The curvature of the energy in N for hard-core bosons on a triangle with a tail

The bonds ⟨ij⟩ are 1–2, 1–3, 2–3, 3–4. N bosons, at most one to a site, have H = Σ [V nᵢnⱼ − t(bᵢ†bⱼ + bⱼ†bᵢ)]. With E(N) the lowest eigenvalue, is G = E(N + 1) + E(N − 1) − 2E(N) positive?
  (a) N = 2; t = 1; V = 8
  (b) N = 2; t = 1; V = 2

Bounds are rounded outwards (lower ones down, upper ones up). Percentages come from the rounded numbers as printed.

(a) Take N = 1. No off-diagonal element is positive, so by Perron–Frobenius some ground state is nonnegative and has every symmetry. Up to the site permutation (1 2), the amplitudes (with their weights) are ψ₁ on 1000 (2), ψ₂ on 0010 (1), ψ₃ on 0001 (1). The weight w counts the configurations that share an amplitude. H is symmetric for the squared norm Σ wψ², and ⟨H⟩ = Σ wψ(Hψ)/Σ wψ². On the amplitudes, H acts as
  (Hψ)₁ = −ψ₁ − ψ₂
  (Hψ)₂ = −2ψ₁ − ψ₃
  (Hψ)₃ = −ψ₂
For any positive ψ, the lowest level is a weighted average of the entry-by-entry ratios Hψ/ψ, as the overlap of ψ with that nonnegative ground state shows. So the least ratio is a lower bound (Barta), while ⟨H⟩ is an upper bound. ψ = (29, 34, 16) gives Hψ = (−63, −74, −34), with ratios of about −2.17, −2.18, −2.125. The least gives E(1) ≥ −37/17 ≥ −2.1765, and ⟨H⟩ = (−3654 − 2516 − 544)/(1682 + 1156 + 256) = −3357/1547 ≤ −2.1700.

Take N = 2. The amplitudes (with their weights) are ψ₁ on 1100 (1), ψ₂ on 1010 (2), ψ₃ on 1001 (2), ψ₄ on 0011 (1). Now
  (Hψ)₁ = 8ψ₁ − 2ψ₂
  (Hψ)₂ = −ψ₁ + 7ψ₂ − ψ₃
  (Hψ)₃ = −ψ₂ − ψ₃ − ψ₄
  (Hψ)₄ = −2ψ₃ + 8ψ₄
ψ = (1, 4, 32, 7) gives Hψ = (0, −5, −43, −8), with ratios of about 0, −1.25, −1.34, −1.14. The least gives E(2) ≥ −43/32 ≥ −1.3438, and ⟨H⟩ = (−40 − 2752 − 56)/(1 + 32 + 2048 + 49) = −1424/1065 ≤ −1.3370.

Take N = 3. The amplitudes (with their weights) are ψ₁ on 1110 (1), ψ₂ on 1101 (1), ψ₃ on 1011 (2). Now
  (Hψ)₁ = 24ψ₁ − ψ₂
  (Hψ)₂ = −ψ₁ + 8ψ₂ − 2ψ₃
  (Hψ)₃ = −ψ₂ + 15ψ₃
ψ = (2, 29, 4) gives Hψ = (19, 222, 31), with ratios of about 9.5, 7.66, 7.75. The least gives E(3) ≥ 222/29 ≥ 7.6551, and ⟨H⟩ = (38 + 6438 + 248)/(4 + 841 + 32) = 6724/877 ≤ 7.6671.

Hence G ≥ 7.6551 − 2.1765 − 2·(−1.337) = 8.1526 and G ≤ 7.6671 − 2.17 − 2·(−1.3438) = 8.1847, a range of 0.39% of the uncertified numerical value 8.171. So G > 0, and at any chemical potential μ strictly between 0.8395 and 8.9921, E − μN is lower at N = 2 than at 1 or 3.

(b) Take N = 1. Up to the site permutation (1 2), the amplitudes (with their weights) are ψ₁ on 1000 (2), ψ₂ on 0010 (1), ψ₃ on 0001 (1). Now
  (Hψ)₁ = −ψ₁ − ψ₂
  (Hψ)₂ = −2ψ₁ − ψ₃
  (Hψ)₃ = −ψ₂
ψ = (29, 34, 16) gives Hψ = (−63, −74, −34), with ratios of about −2.17, −2.18, −2.125. The least gives E(1) ≥ −37/17 ≥ −2.1765, and ⟨H⟩ = (−3654 − 2516 − 544)/(1682 + 1156 + 256) = −3357/1547 ≤ −2.1700.

Take N = 2. The amplitudes (with their weights) are ψ₁ on 1100 (1), ψ₂ on 1010 (2), ψ₃ on 1001 (2), ψ₄ on 0011 (1). Now
  (Hψ)₁ = 2ψ₁ − 2ψ₂
  (Hψ)₂ = −ψ₁ + ψ₂ − ψ₃
  (Hψ)₃ = −ψ₂ − ψ₃ − ψ₄
  (Hψ)₄ = −2ψ₃ + 2ψ₄
ψ = (7, 13, 31, 16) gives Hψ = (−12, −25, −60, −30), with ratios of about −1.71, −1.92, −1.94, −1.875. The least gives E(2) ≥ −60/31 ≥ −1.9355, and ⟨H⟩ = (−84 − 650 − 3720 − 480)/(49 + 338 + 1922 + 256) = −4934/2565 ≤ −1.9235.

Take N = 3. The amplitudes (with their weights) are ψ₁ on 1110 (1), ψ₂ on 1101 (1), ψ₃ on 1011 (2). Now
  (Hψ)₁ = 6ψ₁ − ψ₂
  (Hψ)₂ = −ψ₁ + 2ψ₂ − 2ψ₃
  (Hψ)₃ = −ψ₂ + 3ψ₃
ψ = (3, 15, 7) gives Hψ = (3, 13, 6), with ratios of about 1, 0.87, 0.86. The least gives E(3) ≥ 6/7 ≥ 0.8571, and ⟨H⟩ = (9 + 195 + 84)/(9 + 225 + 98) = 72/83 ≤ 0.8675.

Hence G ≥ 0.8571 − 2.1765 − 2·(−1.9235) = 2.5276 and G ≤ 0.8675 − 2.17 − 2·(−1.9355) = 2.5685, a range of 1.6% of the numerical value 2.545. So G > 0, and at any chemical potential μ strictly between 0.253 and 2.7806, E − μN is lower at N = 2 than at 1 or 3.